Density-matrix bounds for cyclic CH₂S₂ as its C–S bonds stretch, (6e, 6o)

The model geometry is C2v, with these bond lengths in Å: each C–S 1.79; S1–S2 2.10; each C–H 1.09. Angle: H1–C–S1 116°. Dihedral: H1–C–S1–S2 about 111°. From there C–S1 and C–S2 are set to r = 1.6, 1.79, 2, 2.1, 2.3, 2.5 and 2.8 Å, with the other exactly given coordinates fixed. At each point H is the Coulomb Hamiltonian of 6 electrons in the 6 natural orbitals of a ¹A₁ CASSCF/def2-SVP solution, with 17 inner orbitals (7 a₁, 2 a₂, 3 b₁, 5 b₂) kept full. This finite model is defined by its integrals in double precision, and its lower bounds say nothing about the continuum.

Orbitals at 1.79 Å (C2v labels; main atomic weights):
1 (a₁): σ(C–S); S 3p 54%, C 2p 31%
2 (b₂): σ(C–S); S 3p 53%, C 2p 46%
3 (a₁): σ(S1–S2); S 3p 96%
4 (b₂): σ*(S1–S2); S 3p 83%, C 2p 15%
5 (a₁): σ*(C–S); S 3p 43%, C 2p 29%
6 (b₂): σ*(C–S, S–S); S 3p 50%, C 2p 32%

E(r) is H's lowest singlet eigenvalue, in millihartree (mEh) from −833.769 hartree. The correlation energy will mean its depth below the restricted Hartree–Fock solution of H that is reached from Φ, the closed-shell determinant of these orbitals with most weight in that state. How do the lower bounds hold up along this path, and do MP2 or coupled cluster fall below them?

Energy bounds are rounded outwards (lower ones down, upper ones up), and MP2, CCSD and CCSD(T) energies towards E. The bounds' gaps, and the percentages that follow, come from the printed numbers.

⟨H⟩ is linear in the one- and two-electron density matrices (the moments), so its minimum under conditions that every state obeys is a lower bound, here certified in interval arithmetic. The minimizing moments are called the optimum. With annihilators a, occupations n = a†a and their total N, ⟨B†B⟩ ≥ 0 for any linear combination B of monomials aa (D), a†a† (Q) or a†a (G). For aaa (T1) or a†aa (T2), the three-electron terms cancel in ⟨B†B + BB†⟩ ≥ 0. The moments are spin-invariant, and obey the sum rules ⟨X(N − 6)⟩ = ⟨XS_z⟩ = 0 for X = 1 or a†a.

Full CI gives the trial state Ψ (¹A₁), which is numerically exact, so the gaps below are the lower bounds' own slack.
r | natural occupations | weight of Φ | correlation energy | E ≤
1.6 Å | 1.98 1.98 1.94 0.06 0.02 0.02 | 0.95 | 57.2 | −13.088
1.79 Å | 1.97 1.96 1.95 0.06 0.03 0.03 | 0.94 | 67.3 | −67.667
2 Å | 1.96 1.95 1.93 0.07 0.05 0.04 | 0.92 | 83.0 | −52.376
2.1 Å | 1.96 1.94 1.91 0.09 0.07 0.04 | 0.90 | 91.9 | −34.367
2.3 Å | 1.96 1.90 1.84 0.15 0.11 0.04 | 0.86 | 113 | 6.604
2.5 Å | 1.96 1.85 1.75 0.23 0.17 0.04 | 0.79 | 136 | 44.995
2.8 Å | 1.96 1.72 1.54 0.41 0.33 0.04 | 0.65 | 173 | 88.12

Lower bounds, with each gap as a share of the correlation energy:
r | DQ | DQG | DQG+T1 | DQG+T1+T2
1.6 Å | −170.2 (275%) | −16.99 (6.8%) | −14.075 (1.7%) | −13.235 (0.26%)
1.79 Å | −274 (307%) | −72.46 (7.1%) | −69.049 (2.1%) | −67.965 (0.44%)
2 Å | −316 (318%) | −58.74 (7.7%) | −54.65 (2.7%) | −52.977 (0.72%)
2.1 Å | −349 (342%) | −41.70 (8.0%) | −37.26 (3.1%) | −35.165 (0.87%)
2.3 Å | −438 (393%) | −2.97 (8.5%) | 2.15 (3.9%) | 5.331 (1.1%)
2.5 Å | −488 (392%) | 33.07 (8.8%) | 38.94 (4.5%) | 43.256 (1.3%)
2.8 Å | −527 (356%) | 74.51 (7.9%) | 82.10 (3.5%) | 86.05 (1.2%)
mean seconds | 0.03 | 0.05 | 0.09 | 0.4

Next is the DQG optimum, uncertified. An eigenvalue is the least value of a condition's mean square over B with coefficients of norm 1 (– if above −10⁻⁵).
r | DQG gap | largest difference from Ψ's occupations | T1 eigenvalue | T2 eigenvalue | gap closed by T1
1.6 Å | 3.902 | 0.0042 | −0.0044 | −0.0077 | 75%
1.79 Å | 4.793 | 0.0067 | −0.0062 | −0.0099 | 71%
2 Å | 6.364 | 0.0098 | −0.0087 | −0.013 | 64%
2.1 Å | 7.333 | 0.014 | −0.010 | −0.015 | 61%
2.3 Å | 9.574 | 0.020 | −0.012 | −0.021 | 53%
2.5 Å | 11.925 | 0.023 | −0.017 | −0.030 | 49%
2.8 Å | 13.61 | 0.019 | −0.032 | −0.050 | 56%

At 1.79 Å, Ψ has the leading weights |222000⟩ 0.942, |220200⟩ 0.017, |112011⟩ 0.0068 (digits are occupations of that point's natural orbitals, in order). The DQG optimum violates T1, for example on orbitals 1 [σ(C–S)], 5 [σ*(C–S)] and 6 [σ*(C–S, S–S)]. Take B₁ = a₆↓a₆↑a₁↑ and B₂ = a₅↓a₅↑a₁↑ (braces are anticommutators).
rounded mean of | Ψ | DQG
{B₁†, B₁} = n₁↑n₆↑n₆↓ + (1−n₁↑)(1−n₆↑)(1−n₆↓) = 1 − n₁↑ − n₆↑ − n₆↓ + n₁↑n₆↑ + n₁↑n₆↓ + n₆↑n₆↓ | 0.0123 | 0.0133
{B₂†, B₂} = n₁↑n₅↑n₅↓ + (1−n₁↑)(1−n₅↑)(1−n₅↓) | 0.0034 | 0.0002
{B₁†, B₂} = [n₁↑ + (1−n₁↑)]a†₆↑a†₆↓a₅↓a₅↑ = a†₆↑a†₆↓a₅↓a₅↑ | 0.0037 | 0.0059
In the last column the cross term's size exceeds the Cauchy–Schwarz limit √(0.0133×0.0002) = 0.0016. For B = B₁ − 2B₂, ⟨B†B + BB†⟩ = 0.0133 + 4×0.0002 − 4×0.0059 = −0.0095, against 0.0111 in Ψ. Alone, this 2×2 block gives E ≥ −72.41, closing 1.0% of the gap.

That optimum also violates T2, for example on orbitals 1 [σ(C–S)], 3 [σ(S1–S2)] and 5 [σ*(C–S)]. Take B₁ = a†₃↓a₅↓a₁↑ and B₂ = a†₃↑a₅↑a₁↑.
rounded mean of | Ψ | DQG
{B₁†, B₁} = n₁↑(1−n₃↓)n₅↓ + (1−n₁↑)n₃↓(1−n₅↓) = n₃↓ − n₁↑n₃↓ + n₁↑n₅↓ − n₃↓n₅↓ | 0.0071 | 0.0015
{B₂†, B₂} = n₁↑(1−n₃↑)n₅↑ + (1−n₁↑)n₃↑(1−n₅↑) | 0.0039 | −0.0003
{B₁†, B₂} = −[n₁↑ + (1−n₁↑)]a†₃↑a†₅↓a₅↑a₃↓ = −a†₃↑a†₅↓a₅↑a₃↓ | −0.0006 | −0.0032
The last column's −0.0003 for B₂ is already impossible, and the cross term makes it worse. For B = B₁ + B₂, ⟨B†B + BB†⟩ = 0.0015 − 0.0003 − 2×0.0032 = −0.0052, against 0.0098 in Ψ. Alone, this 2×2 block gives E ≥ −72.44, closing 0.4% of the gap.

At 2.8 Å, where the DQG gap is largest in mEh, Ψ has the leading weights |222000⟩ 0.648, |211110⟩ 0.111, |220200⟩ 0.109. The DQG optimum violates T1, for example on orbitals 3 [σ(C–S)] and 4, 5 [σ*(C–S)]. Take B₁ = a₅↓a₅↑a₄↑ and B₂ = a₄↑a₃↓a₃↑.
rounded mean of | Ψ | DQG
{B₁†, B₁} = n₄↑n₅↑n₅↓ + (1−n₄↑)(1−n₅↑)(1−n₅↓) = 1 − n₄↑ − n₅↑ − n₅↓ + n₄↑n₅↑ + n₄↑n₅↓ + n₅↑n₅↓ | 0.692 | 0.692
{B₂†, B₂} = n₃↑n₃↓n₄↑ + (1−n₃↑)(1−n₃↓)(1−n₄↑) | 0.034 | −0.005
{B₁†, B₂} = [n₄↑ + (1−n₄↑)]a†₅↑a†₅↓a₃↓a₃↑ = a†₅↑a†₅↓a₃↓a₃↑ | −0.148 | −0.108
The last column's −0.005 for B₂ is already impossible, and the cross term makes it worse. For B = B₁ + 4B₂, ⟨B†B + BB†⟩ = 0.692 − 16×0.005 − 8×0.108 = −0.252, against 0.052 in Ψ. Alone, this 2×2 block gives E ≥ 75.00, closing 3.6% of the gap.

That optimum also violates T2, for example on orbitals 2, 3 [σ(C–S)] and 5 [σ*(C–S)]. Take B₁ = a†₅↓a₃↑a₂↑ and B₂ = a†₃↓a₅↑a₂↑.
rounded mean of | Ψ | DQG
{B₁†, B₁} = n₂↑n₃↑(1−n₅↓) + (1−n₂↑)(1−n₃↑)n₅↓ = n₅↓ + n₂↑n₃↑ − n₂↑n₅↓ − n₃↑n₅↓ | 0.693 | 0.693
{B₂†, B₂} = n₂↑(1−n₃↓)n₅↑ + (1−n₂↑)n₃↓(1−n₅↑) | 0.035 | −0.004
{B₁†, B₂} = −[n₂↑ + (1−n₂↑)]a†₃↑a†₃↓a₅↓a₅↑ = −a†₃↑a†₃↓a₅↓a₅↑ | 0.148 | 0.108
The last column's −0.004 for B₂ is already impossible, and the cross term makes it worse. For B = B₁ − 4B₂, ⟨B†B + BB†⟩ = 0.693 − 16×0.004 − 8×0.108 = −0.235, against 0.069 in Ψ. Alone, this 2×2 block gives E ≥ 74.91, closing 2.9% of the gap.

MP2, CCSD (iterated from the CISD amplitudes) and CCSD(T) are floating-point values for the same H, on the restricted Hartree–Fock solution that Φ relaxes to. A ? means that the printed bounds do not decide. Unmarked values lie above E.
r | HOMO–LUMO gap (hartree) | MP2 | CCSD | CCSD(T)
1.6 Å | 0.56 | 2.3 | −12.82 | −12.969
1.79 Å | 0.59 | −49.6 | −67.24 | −67.45
2 Å | 0.56 | −29.8 | −51.58 | −51.95
2.1 Å | 0.52 | −9.3 | −33.32 | −33.77
2.3 Å | 0.44 | 37.5 | 8.30 | 7.64
2.5 Å | 0.37 | 83.7 | 47.4 | 46.38
2.8 Å | 0.30 | 162.2 | 93.8 | 87.16 ?
None of the values shown falls below a lower bound.

One point's lower bound and another's upper bound enclose E(2.8 Å) − E(1.79 Å), which the trial energies put at 155.787.
conditions | at least | at most | width over that
DQG | 74.51 − (−67.667) = 142.177 | 88.12 − (−72.46) = 160.58 | 12%
DQG+T1 | 82.10 − (−67.667) = 149.767 | 88.12 − (−69.049) = 157.169 | 4.8%
DQG+T1+T2 | 86.05 − (−67.667) = 153.717 | 88.12 − (−67.965) = 156.085 | 1.5%
DQG proves that 1.79 Å is the lowest of these points in this orbital space, whereas DQ cannot rule out 1.6 Å, 2 Å, 2.1 Å, 2.3 Å, 2.5 Å or 2.8 Å.